Which solvable potential comes closest to a Coulomb-plus-square-root potential for bottomonium?

In the continuum in three dimensions, H = −0.2∇² + V(r), in GeV and GeV⁻¹, for two quarks of mass 5, with V(r) = −0.35/r + 0.7√r. With n radial nodes, bound the levels (n = 0, ℓ = 3), (n = 2, ℓ = 1), (n = 0, ℓ = 4) and (n = 3, ℓ = 0) by pointwise comparison with solvable potentials. Errors, in brackets, are relative to the kinetic energy.

Bounds are rounded outwards (lower ones down, upper ones up). Errors and the gap come from the printed numbers.

Let U be V plus the centrifugal term. If U − W ≥ c everywhere, min–max puts each level above c plus W's level, and U − W ≤ c puts it below. Each c is proved in interval arithmetic, for rounded parameters. Only some of the forms tried are listed. On each side the last is the best, leaving aside any that barely improves on a simpler one. Errors are measured from the middle of the node count's interval.

For n = 0, ℓ = 3, U = −0.35/r + 0.7√r + 2.4/r², and a validated node count gives 1.49608 < E < 1.49609, with a kinetic energy near 0.370.
- The Coulomb form, W = 0.2[s(s − 1)/r² − b/r], has the level 0.2[−b²/(2n + 2s)²]. With s = 4 and b = 10.7: W = 2.4/r² − 2.14/r and U − W ≥ 1.809, tightest at r ≈ 3.0. Adding 0.2[−(10.7/8)²] ≈ −0.3578 gives E ≥ 1.451 (12%).
- The Pöschl–Teller form, W = 0.2[α²s(s − 1)/sinh²(αr) − α²b(b + 1) sech²(αr)], has the level 0.2[−α²(b − s − 2n)²] if b > s + 2n. With α = 0.22, s = 3.45 and b = 10.2: W = 0.0818202/sinh²(0.22r) − 1.1058432 sech²(0.22r) and U − W ≥ 1.93426, tightest at r ≈ 2.2 and 3.9. Adding 0.2[−(0.22·6.75)²] ≈ −0.44105 gives E ≥ 1.4932 (0.78%).
- From below, the search found no gain from moving s away from 4 in the Coulomb form.
- The oscillator form, W = 0.2[s(s − 1)/r² + b²r²], has the level 0.2[b(4n + 2s + 1)]. With s = 4 and b = 0.412: W = 2.4/r² + 0.0339488r² and U − W ≤ 0.7959, tightest at r ≈ 3.3. Adding 0.2[0.412·9] ≈ 0.7416 gives E ≤ 1.538 (11%).
- The trigonometric Rosen–Morse form, W = 0.2[s(s − 1)α²/sin²(αr) − bα cot(αr)], has the level 0.2[−b²/(2n + 2s)² + α²(n + s)²] inside a wall at π/α. With α = 0.27, s = 4.86 and b = 11.9: W = 0.273514968/sin²(0.27r) − 0.6426 cot(0.27r) and U − W ≤ 1.45429, tightest at r ≈ 4.0. Adding 0.2[1.3122² − (11.9/9.72)²] ≈ 0.04460 gives E ≤ 1.4989 (0.76%).
- From above, the search found no gain from moving s away from 4 in the oscillator form.
The gap is 1.5%. This is how far the two best curves lie from U:
r | 1.6 | 2.3 | 3.2 | 4.1 | 5.2
probability inside r | 2% | 14% | 52% | 84% | 98%
Pöschl–Teller, below | 0.01558 | 0.00008 | 0.00115 | 0.00024 | 0.01225
trigonometric Rosen–Morse, above | 0.01658 | 0.00087 | 0.00131 | 0.00002 | 0.00967

For n = 2, ℓ = 1, U = −0.35/r + 0.7√r + 0.4/r², and a validated node count gives 1.6704 < E < 1.6705, with a kinetic energy near 0.409.
- Coulomb, with s = 2 and b = 10.7: W = 0.4/r² − 2.14/r and U − W ≥ 1.809, tightest at r ≈ 3.0. Adding 0.2[−(10.7/8)²] ≈ −0.3578 gives E ≥ 1.451 (54%).
- Pöschl–Teller, with α = 0.26, s = 1.55 and b = 9.58: W = 0.0115258/sinh²(0.26r) − 1.370338528 sech²(0.26r) and U − W ≥ 1.8591, tightest at r ≈ 0.88 and 4.8. Adding 0.2[−(0.26·4.03)²] ≈ −0.2196 gives E ≥ 1.639 (7.7%).
- Oscillator, with s = 2 and b = 0.317: W = 0.4/r² + 0.0200978r² and U − W ≤ 1.0002, tightest at r ≈ 4.5. Adding 0.2[0.317·13] ≈ 0.8242 gives E ≤ 1.825 (38%).
- Trigonometric Rosen–Morse, with α = 0.31, s = 2.71 and b = 8.47: W = 0.089067402/sin²(0.31r) − 0.52514 cot(0.31r) and U − W ≤ 1.4332, tightest at r ≈ 1.0 and 5.1. Adding 0.2[1.4601² − (8.47/9.42)²] ≈ 0.2647 gives E ≤ 1.698 (6.7%).

For n = 0, ℓ = 4, U = −0.35/r + 0.7√r + 4/r², and a validated node count gives 1.65604 < E < 1.65605, with a kinetic energy near 0.389.
- Coulomb, with s = 5 and b = 13.9: W = 4/r² − 2.78/r and U − W ≥ 2.003, tightest at r ≈ 3.6. Adding 0.2[−(13.9/10)²] ≈ −0.3864 gives E ≥ 1.616 (10%).
- Pöschl–Teller, with α = 0.18, s = 4.38 and b = 13.1: W = 0.095932512/sinh²(0.18r) − 1.1969208 sech²(0.18r) and U − W ≥ 2.14676, tightest at r ≈ 4.7. Adding 0.2[−(0.18·8.72)²] ≈ −0.49273 gives E ≥ 1.6540 (0.53%).
- Oscillator, with s = 5 and b = 0.354: W = 4/r² + 0.0250632r² and U − W ≤ 0.9116, tightest at r ≈ 4.0. Adding 0.2[0.354·11] ≈ 0.7788 gives E ≤ 1.691 (9.0%).
- Trigonometric Rosen–Morse, with α = 0.23, s = 6.04 and b = 14.9: W = 0.322072128/sin²(0.23r) − 0.6854 cot(0.23r) and U − W ≤ 1.57602, tightest at r ≈ 2.7 and 4.6. Adding 0.2[1.3892² − (14.9/12.08)²] ≈ 0.08170 gives E ≤ 1.6578 (0.45%).

For n = 3, ℓ = 0, U = −0.35/r + 0.7√r, and a validated node count gives 1.7483 < E < 1.7484, with a kinetic energy near 0.432.
- Coulomb, with s = 1 and b = 10.8: W = −2.16/r and U − W ≥ 1.8157, tightest at r ≈ 3.0. Adding 0.2[−(10.8/8)²] ≈ −0.3645 gives E ≥ 1.451 (69%).
- Pöschl–Teller, with α = 0.34, s = 0.62 and b = 8.97: W = −0.005447072/sinh²(0.34r) − 2.067642408 sech²(0.34r) and U − W ≥ 1.7543, tightest at r ≈ 0.24 and 4.9. Adding 0.2[−(0.34·2.35)²] ≈ −0.1277 gives E ≥ 1.626 (28%).
- Oscillator, with s = 1 and b = 0.286: W = 0.0163592r² and U − W ≤ 1.0868, tightest at r ≈ 5.1. Adding 0.2[0.286·15] ≈ 0.8580 gives E ≤ 1.945 (46%).
- Trigonometric Rosen–Morse, with α = 0.32, s = 1.76 and b = 6.86: W = 0.027394048/sin²(0.32r) − 0.43904 cot(0.32r) and U − W ≤ 1.4671, tightest at r ≈ 0.61 and 5.7. Adding 0.2[1.5232² − (6.86/9.52)²] ≈ 0.3602 gives E ≤ 1.828 (18%).

By these comparisons, the step from (n = 0, ℓ = 4) up to (n = 2, ℓ = 1) is between −0.019 and 0.044, which leaves their order open.